Ground-state conditions on ⟨Z⟩ for the spin-1/2 XY model in a field on the pendant-spin trillium lattice, J = (1, 1), h = 2.5

Spins 1/2 with Pauli matrices X, Y, Z sit on the infinite trillium lattice with one extra site hanging from every site. Its 3D cell has eight sites (A1 to A4, B1 to B4), and A2(0,0,−1) is A2 shifted by (0,0,−1) cells. Each cell's 16 bonds form two symmetry classes:
class 1, J₁ = 1: A1–A2, A1–A2(0,0,−1), A1–A3, A1–A3(0,1,0), A1–A4, A1–A4(1,0,0), A2–A3, A2–A3(1,0,0), A2–A4(1,0,1), A2–A4(1,−1,1), A3–A4(0,−1,0), A3–A4(0,−1,1) (making a connected net)
class 2, J₂ = 1: A1–B1, A2–B2, A3–B3, A4–B4 (to the pendant sites, making dimers)
H = Σ J (XᵢXⱼ + YᵢYⱼ) − h Σ Zᵢ counts each bond once, with h = 2.5. Bound m(B), the mean of ⟨Z⟩ over the B sites, from both sides, for every periodic state that has the least energy per site, e.

Bounds and ranges are rounded outwards (lower ends down, upper ends up), and a tiny safety margin can shift even round values. Widths and percentages come from the printed numbers.

Let t₁, t₂ be the means of ⟨XX + YY⟩ over each class and m(A), m(B) those of ⟨Z⟩ over each letter's sites. Then e = 1.5 t₁ + 0.5 t₂ − 1.25 m(A) − 1.25 m(B). Averaged over spin rotations about z, a bond has ⟨XX⟩ = ⟨YY⟩ = t/2. A ground state is stationary, ⟨[H, O]⟩ = 0 for any local O. It is also stable, ⟨P†[H, P]⟩ ≥ 0, as no local operator P can lower its energy (Bratteli–Kishimoto–Robinson). Both conditions are linear in the state, so they survive averaging over symmetries.

Call B1 site 0 and its neighbour A1 site 1. Then
  [H, X₀]/2i = −2.5 Y₀ − Z₀Y₁
  [H, Y₀]/2i = 2.5 X₀ + Z₀X₁
For P = aX₀ + ibY₀, stability reads a²(2.5 m(B) − 0.5 t₂) + 2ab(−2.5) + b²(2.5 m(B) − 0.5 t₂) ≥ 0 for all real a and b. In particular a = ±b gives 5m(B) − t₂ − 5 ≥ 0 and 5m(B) − t₂ + 5 ≥ 0.
Stationarity of Y₀X₁, with equivalent strings merged and A2 as site 2, is
  m(B) − m(A) − 6⟨Y₀Z₁Y₂⟩ = 0.

Any state bounds e from above. These repeat a unit along the given cell vectors, perhaps with commuting or disjoint gates on top, so that interval arithmetic can evaluate them on the infinite lattice.
optimized unit | repeated by | e ≤
24 unentangled spins | (1,0,0) (0,1,0) (0,0,3) | −2.5587
16 spins with 32 commuting gates exp(−iθSᶻSᶻ), one a bond, in local axes | (1,0,0) (0,1,0) (0,0,2) | −2.5517
two 12-site clusters | (1,0,0) (0,1,0) (0,0,3) | −2.5666
two 12-site clusters joined by four 4-site gates | (1,0,0) (0,1,0) (0,0,3) | −2.5698

The matrix ⟨P†Q⟩ over any list of operators is positive semidefinite in every state. A ground state averaged over symmetries keeps its energy, so entries can be equated under translations and 24 point operations, and many vanish or coincide by spin symmetries and time reversal. Optimizing over the remaining entries, or moments, is a semidefinite program, whose dual certificate is verified in interval arithmetic. Lists are centred on A1 and B1, with 1 included, and reach is the sum of an operator's sites' distances from the centre, in bonds. This positivity uses X, Y, Z to reach 2 (114+24); H's own bond strings to reach 4 (134+20); other Pauli strings on bonds to reach 2 (70+7). Stability uses X, Y, Z to reach 1 (24+6); bond strings to reach 2 (90+9). The equations come from those short products O of two listed operators whose commutator needs no new moment. Each row minimizes and maximizes m(B), and also e where no trial energy is assumed.
row | constraints | moments | equations | m(B) | width, of the possible 2 | e | seconds for m(B)
1 | positivity, and e at most the unentangled state's | 614 | 0 | 0.734 to 1.000 | 13% | ≥ −2.6556 | 2
2 | positivity, and e at most the best trial state's | 614 | 0 | 0.751 to 1.000 | 12% | ≥ −2.6556 | 2
3 | positivity and stationarity, with no trial state | 614 | 3 | −1.000 to 1.000 | 100% | −2.6548 to 3.2372 | 2
4 | row 3, and stability for P on one site | 614 | 3 | 0.865 to 1.000 | 6.8% | −2.6548 to −2.4999 | 3
5 | row 3, and stability for sums of one-site operators | 614 | 3 | 0.868 to 1.000 | 6.6% | −2.6548 to −2.4999 | 3
6 | row 5, with bond strings in those sums | 1477 | 48 | 0.880 to 1.000 | 6.0% | −2.6546 to −2.4999 | 9
7 | row 6 without stationarity | 1477 | 0 | 0.879 to 1.000 | 6.1% | −2.6549 to −2.4999 | 7
8 | row 6, and e at most the best trial state's | 1477 | 48 | 0.884 to 0.986 | 5.1% | ≥ −2.6546 | 9
9 | row 8 with longer lists | 3280 | 155 | 0.885 to 0.986 | 5.1% | ≥ −2.6546 | 45

Row 9 takes X, Y, Z to reach 3 (330+114) for positivity and X, Y, Z to reach 2 (114+24) for stability. The trial energy alone (row 2) leaves a window of 0.249, stability and stationarity alone (row 6) leave 0.12, and together (row 8) they leave 0.102. With no wavefunction at all, the conditions prove e ≤ −2.4999, which is weaker than even the unentangled state.

The rows' certificates aren't printed. Row 6 gives the best lower bound on e, and a trial state the best upper one. So −2.6546 ≤ e ≤ −2.5698, which is 0.0111 to 0.0959 below the unentangled state's −2.5587. Diagonalizing 16 sites with periods (1,1,0) (1,0,1) (0,1,1) gives an uncertified −2.5000, which the upper bound rules out for the infinite lattice.
The result is 0.885 ≤ m(B) ≤ 0.986, from row 9. The unentangled state has 0.965, and the best trial state has 0.958. Row 8 also bounds other symmetry-averaged means:
mean | proved range
t₁ | −0.562 to −0.159
t₂ | −0.579 to −0.096
m(A) | 0.266 to 0.841
XX on A1–B2 (2 steps apart) | 0.024 to 0.115
XX on A1–A2(−1,0,0) (2 steps apart) | −0.138 to 0.170
XX on A1–B2(−1,0,0) (3 steps apart) | −0.069 to 0.055

At other fields, row 6 needs no trial state to give:
h | m(B) | e | width of e's range, relative to its lower end
1 | 0.029 to 0.945 | −1.7754 to −1.0366 | 42%
1.5 | 0.543 to 0.972 | −2.0126 to −1.4999 | 25%
2 | 0.771 to 0.989 | −2.3073 to −1.9999 | 13%
3 | 0.946 to 1.000 | −3.0526 to −2.9999 | 1.7%
3.5 | 0.999 to 1.000 | −3.5001 to −3.4999 | 0.0057%
4.5 | 0.999 to 1.000 | −4.5001 to −4.4999 | 0.0044%